A decomino in the magnetic field B = 1.5

· · ■ ·
■ ■ ■ ■
■ ■ ■ ·
■ ■ · ·

These unit squares have the origin at the picture's lower left corner. Bound the lowest eigenvalue λ₁ of the continuum (−i∇ − A)², with curl A = B and hard walls.

Bounds, including that on |A|, are rounded outwards (lower ones down, upper ones up). Percentages come from the printed bounds.

The flux is 1.5×10/2π = 2.39 quanta. Take A = B(0.1x − 0.5y + 0.9, 0.5x − 0.1y − 0.7).

hull corner | A/B | squared
(0, 3) | (−0.6, −1) | 1.36
(0, 0) | (0.9, −0.7) | 1.3
(2, 0) | (1.1, 0.3) | 1.3
(4, 2) | (0.3, 1.1) | 1.3
(4, 3) | (−0.2, 1) | 1.04
(3, 4) | (−0.8, 0.4) | 0.8
(2, 4) | (−0.9, −0.1) | 0.82

So |A| ≤ 1.17B, and by the triangle inequality no √λₙ moves faster than 1.17 per unit of B. If the bound so carried for level n exceeds Ritz value n − 1, Lehmann–Goerisch restores tight lower bounds below n. Each step thus spends at least one level. At B = 0, where Lehmann–Goerisch starts the chain from Liu's bound on a higher level, 2.6528 ≤ λ₁ ≤ 2.6531. Each row carries one bound to the next field, checks it against the Ritz value below it, and encloses λ₁ there.

at the old B | new B | carried bound | Ritz | λ₁
λ₁₅ ≥ 26.04 | 0.14 | (√26.04 − 0.1638)² ≥ 24.39 | λ₁₄ ≤ 24.13 | 2.655 to 2.656
λ₁₄ ≥ 23.95 | 0.23 | (√23.95 − 0.1053)² ≥ 22.93 | λ₁₃ ≤ 22.75 | 2.659 to 2.660
λ₁₃ ≥ 22.55 | 0.43 | (√22.55 − 0.234)² ≥ 20.38 | λ₁₂ ≤ 20.29 | 2.674 to 2.675
λ₁₂ ≥ 20.22 | 0.47 | (√20.22 − 0.0468)² ≥ 19.80 | λ₁₁ ≤ 19.58 | 2.678 to 2.680
λ₁₁ ≥ 19.47 | 0.51 | (√19.47 − 0.0468)² ≥ 19.05 | λ₁₀ ≤ 18.93 | 2.683 to 2.684
λ₁₀ ≥ 18.87 | 0.77 | (√18.87 − 0.3042)² ≥ 16.31 | λ₉ ≤ 16.23 | 2.722 to 2.724
λ₉ ≥ 16.13 | 0.89 | (√16.13 − 0.1404)² ≥ 15.02 | λ₈ ≤ 14.85 | 2.746 to 2.747
λ₈ ≥ 14.77 | 1.02 | (√14.77 − 0.1521)² ≥ 13.62 | λ₇ ≤ 13.52 | 2.775 to 2.776
λ₇ ≥ 13.42 | 1.13 | (√13.42 − 0.1287)² ≥ 12.49 | λ₆ ≤ 12.37 | 2.802 to 2.804
λ₆ ≥ 12.29 | 1.3 | (√12.29 − 0.1989)² ≥ 10.93 | λ₅ ≤ 10.83 | 2.851 to 2.852
λ₅ ≥ 10.76 | 1.5 | (√10.76 − 0.234)² ≥ 9.279 | λ₄ ≤ 9.037 | 2.91571 to 2.91606

After 11 steps with 1621 quintic functions (3.6 s), 2.91571 ≤ λ₁ ≤ 2.91606, a width of 0.13% of the magnetic shift, which is about 2.91606 − 2.6528 = 0.26326. Also 4.926 ≤ λ₂ ≤ 4.928 and 6.991 ≤ λ₃ ≤ 6.995. The Landau bound λ₁ ≥ B reaches 51% of λ₁, and the diamagnetic bound, which is the field-free 2.6528, reaches 91%. Uncertified, the field-free state has the position covariance C ≈ [0.309, 0.088; 0.088, 0.276], so its shift B² det C/tr C ≈ 0.298 in the best linear gauge is 1.13 times the true one.